Weighted clusters for the spin-1/2 XXZ model on the prismatic pentagonal lattice, J = (1, 1, 1), Δ = 0.5

Spins 1/2 sit on the infinite prismatic pentagonal lattice (the dual of the tiling 3³.4²). Its 2D cell has three sites (A, B1, B2), and B2(−1,0) is B2 shifted by (−1,0) cells. Each cell's five bonds form three symmetry classes:
class 1, J₁ = 1: B1–B2, B1–B2(−1,0) (making chains)
class 2, J₂ = 1: A–B1, A–B2(0,−1) (making three-site paths)
class 3, J₃ = 1: A–A(1,0) (making chains)
H = Σ J (SˣᵢSˣⱼ + SʸᵢSʸⱼ + Δ SᶻᵢSᶻⱼ) counts each bond once, with Δ = 0.5 and ħ = 1. Bound the ground-state energy per site, e.

Bounds are rounded outwards (lower ones down, upper ones up). Unless stated otherwise, gaps and percentages come from the printed numbers.

Let t₁, t₂, t₃ be the means of ⟨SˣSˣ + SʸSʸ⟩ over each class and z₁, z₂, z₃ those of ⟨SᶻSᶻ⟩ over each class. Then e = (2/3)t₁ + (2/3)t₂ + (1/3)t₃ + (1/3)z₁ + (1/3)z₂ + (1/6)z₃. One bond splits by its total Sᶻ, with levels −0.625, 0.375, 0.125. Term by term, e ≥ −(5/3) × 0.625 > −1.0417.

Any state bounds e from above. These repeat a unit along the given cell vectors, perhaps with commuting or disjoint gates on top, so that interval arithmetic can evaluate them on the infinite lattice.
optimized unit | repeated by | e ≤
twelve unentangled spins | (2,0) (1,−2) | −0.3190
twelve spins with 20 commuting gates exp(−iθSᶻSᶻ), one a bond, in local axes | (2,0) (1,−2) | −0.4004
one 14-site and one 10-site cluster | (4,0) (2,−2) | −0.3916
one 14-site and one 10-site cluster joined by six 4-site gates | (4,0) (2,−2) | −0.4143

For Anderson's cluster bound, spread one cell's total couplings, 2 for t₁, 2 for t₂, 1 for t₃, 1 for z₁, 1 for z₂ and 0.5 for z₃, over the matching terms in a cluster, to make an operator W. Averaged over its symmetry copies, ⟨W⟩ = 3e in the ground state, so e ≥ λ/3 for its lowest eigenvalue λ. The weights can be tuned, and other terms added with weights that cancel over equivalent places, since neither changes that average. These are five of 36 clusters tried with tuned weights, each the best trade-off of bound and simplicity in its size range, except IV, picked as a weaker contrast:
I, B1 with two of its three neighbours and four further sites: B1, B2, B2(−1,0), A(0,1), A(−1,1), B1(1,0), B1(−1,0)
II, B1 with its three neighbours and five further sites: B1, A, B2(0,−1), B2, B2(−1,0), A(0,1), A(−1,1), A(1,0), A(−1,0)
III, B1 with its three neighbours and seven further sites: B1, A, B2(0,−1), B2, B2(−1,0), B1(1,0), B1(−1,0), A(1,0), A(−1,0), A(0,1), A(−1,1)
IV, a class-3 bond with its six neighbours and four further sites: A, A(1,0), A(−1,0), A(2,0), B1, B1(1,0), B2(0,−1), B2(1,−1), B2, B1(1,−1), A(−2,0), A(3,0)
V, a class-1 bond with its four neighbours and eight further sites: B1, B2, B1(1,0), B2(−1,0), A, A(0,1), A(1,0), A(−1,1), B1(−1,0), B2(1,0), A(−1,0), A(1,1), B1(0,1), B2(0,−1)

The table has certified lower bounds on e, with the number of free weights in brackets. The gap is from a row's best bound to the best trial state's energy, relative to that energy's magnitude, 0.4143.
cluster | sites | bonds by class | equal weights | tuned weights | added pair terms | added four-site terms | gap | seconds
I | 7 | 4+2+1 | −0.5552 | −0.5212 (2) | −0.5051 (6) | −0.5050 (11) | 22% | 0.2
II | 9 | 2+4+3 | −0.5416 | −0.5123 (6) | −0.4710 (16) | not run | 14% | 0.5
III | 11 | 4+6+3 | −0.5218 | −0.4712 (10) | −0.4599 (28) | not run | 11% | 1
IV | 12 | 4+4+5 | −0.5974 | −0.5046 (4) | −0.4997 (12) | not run | 21% | 2
V | 14 | 5+8+4 | −0.5183 | −0.4652 (12) | −0.4537 (52) | not run | 9.5% | 19
On V, tuned weights close 51% of the gap from −0.5183 and added pair terms 11%. The 11 sites of III beat the 12 of IV by 0.0398.

Number the sites of V from 1 to 14. Each row's terms share its weight evenly.
for | terms | equal weight | mean in a ground state of that W | tuned weight
t₁ | 1–2 | 0.4 | −0.409 | 0.593
t₁ | 1–4, 2–3 | 0.8 | −0.204 | 1.024
t₁ | 3–10, 4–9 | 0.8 | −0.318 | 0.383
t₂ | 1–5, 2–6 | 0.5 | 0.003 | 1.093
t₂ | 3–7, 4–8 | 0.5 | −0.274 | 0.584
t₂ | 5–14, 6–13 | 0.5 | −0.378 | 0.143
t₂ | 9–11, 10–12 | 0.5 | −0.319 | 0.18
t₃ | 5–7, 6–8 | 0.5 | −0.239 | 0.619
t₃ | 5–11, 6–12 | 0.5 | −0.237 | 0.381
z₁ | 1–2 | 0.2 | −0.187 | 0.262
z₁ | 1–4, 2–3 | 0.4 | −0.073 | 0.541
z₁ | 3–10, 4–9 | 0.4 | −0.125 | 0.197
z₂ | 1–5, 2–6 | 0.25 | −0.009 | 0.457
z₂ | 3–7, 4–8 | 0.25 | −0.097 | 0.246
z₂ | 5–14, 6–13 | 0.25 | −0.155 | 0.271
z₂ | 9–11, 10–12 | 0.25 | −0.125 | 0.026
z₃ | 5–7, 6–8 | 0.25 | −0.077 | 0.265
z₃ | 5–11, 6–12 | 0.25 | −0.074 | 0.235
Equal weights let t₂ be −0.378 on 5–14 but 0.003 on the equivalent 1–5. Tuning gives these two terms the weights 0.072 and 0.55, and both means become −0.202 in a mixture of the tuned W's lowest states. For total Sᶻ = 0, 1, 2, 3, 4, W's lowest levels are −1.3953, −1.3953, −1.3893, −1.3770, −1.1429, and no other sector goes below the least of them. With these rounded weights, interval Cholesky factorization proves W ≥ −1.3954, so e ≥ −0.4652.

That optimum still tells apart operators that the lattice makes equivalent. Added terms equalize the sets (a), (b) and (c) in turn, each the best of up to four tried, using ten of the 40 further free weights.
set | added terms | mean just before its turn | weight
(a) | SˣSˣ + SʸSʸ on 1–7, 2–8 | 0.041 | −0.066
(a) | SˣSˣ + SʸSʸ on 1–11, 2–12 | 0.060 | 0.033
(a) | SˣSˣ + SʸSʸ on 3–5, 4–6 | 0.035 | −0.136
(a) | SˣSˣ + SʸSʸ on 5–9, 6–10 | 0.037 | −0.117
(a) | SˣSˣ + SʸSʸ on 7–14, 8–13 | 0.166 | 0.165
(a) | SˣSˣ + SʸSʸ on 11–14, 12–13 | 0.181 | 0.121
(b) | SˣSˣ + SʸSʸ on 1–6, 2–5 | 0.057 | 0.066
(b) | SˣSˣ + SʸSʸ on 1–8, 2–7 | 0.037 | −0.185
(b) | SˣSˣ + SʸSʸ on 3–6, 4–5 | 0.064 | 0.151
(b) | SˣSˣ + SʸSʸ on 3–12, 4–11 | 0.028 | −0.171
(b) | SˣSˣ + SʸSʸ on 7–10, 8–9 | 0.097 | 0.139
(c) | SˣSˣ + SʸSʸ on 3–11, 4–12 | −0.092 | 0.061
(c) | SˣSˣ + SʸSʸ on 7–9, 8–10 | −0.138 | −0.061
The 18 earlier weights are now 0.686, 0.967, 0.347, 1.186, 0.373, 0.43, 0.011, 0.505, 0.495, 0.265, 0.582, 0.153, 0.545, 0.268, 0.123, 0.064, 0.304, 0.196. With this rounding, W ≥ −1.3681, so e ≥ −0.4561, a gain of 0.0091. With unrounded weights, the three steps bring 67%, 28% and 5% of the gain. The table's −0.4537 comes from a separate certificate, with all 52 free weights tuned to seven decimals.

The best lower bound is the table's entry for V with added pair terms, whose certificate isn't printed. So −0.4537 ≤ e ≤ −0.4143, which is 0.0953 to 0.1347 below the unentangled state's −0.3190. Diagonalizing 12 sites with periods (3,−1) (1,1) gives an uncertified −0.4429.
uncertified mean | optimum of cluster V | best trial state | difference × coefficient in e
t₁ | −0.2588 | −0.2448 | 0.0093
t₂ | −0.1867 | −0.1889 | −0.0015
t₃ | −0.2403 | −0.1896 | 0.0169
z₁ | −0.1071 | −0.0911 | 0.0053
z₂ | −0.0722 | −0.0663 | 0.0020
z₃ | −0.1006 | −0.0572 | 0.0072
The last column adds up to 0.0392, which differs from cluster V's gap of 0.0394 owing to rounding.

Retuning cluster III, without added terms, at other values of Δ gives these bounds, beside some of its uncertified means:
Δ | e ≥ | z₁ | z₂ | z₃
−0.1 | −0.3872 | −0.08 | −0.07 | −0.07
0.1 | −0.4124 | −0.09 | −0.08 | −0.08
0.3 | −0.4405 | −0.09 | −0.08 | −0.08
0.7 | −0.5042 | −0.11 | −0.10 | −0.10
0.9 | −0.5394 | −0.11 | −0.10 | −0.11
1.3 | −0.6154 | −0.12 | −0.11 | −0.12
Used as a trial state at another Δ, the original ground state has energy e + ((2/3)z₁ + (2/3)z₂ + (1/3)z₃)(Δ − 0.5), which can't be below that row's bound. Since e ≤ −0.4143, Δ = 1.3 gives (2/3)z₁ + (2/3)z₂ + (1/3)z₃ ≥ (−0.6154 + 0.4143)/0.8 ≥ −0.252 and Δ = −0.1 gives (2/3)z₁ + (2/3)z₂ + (1/3)z₃ ≤ (−0.3872 + 0.4143)/(−0.6) ≤ −0.045.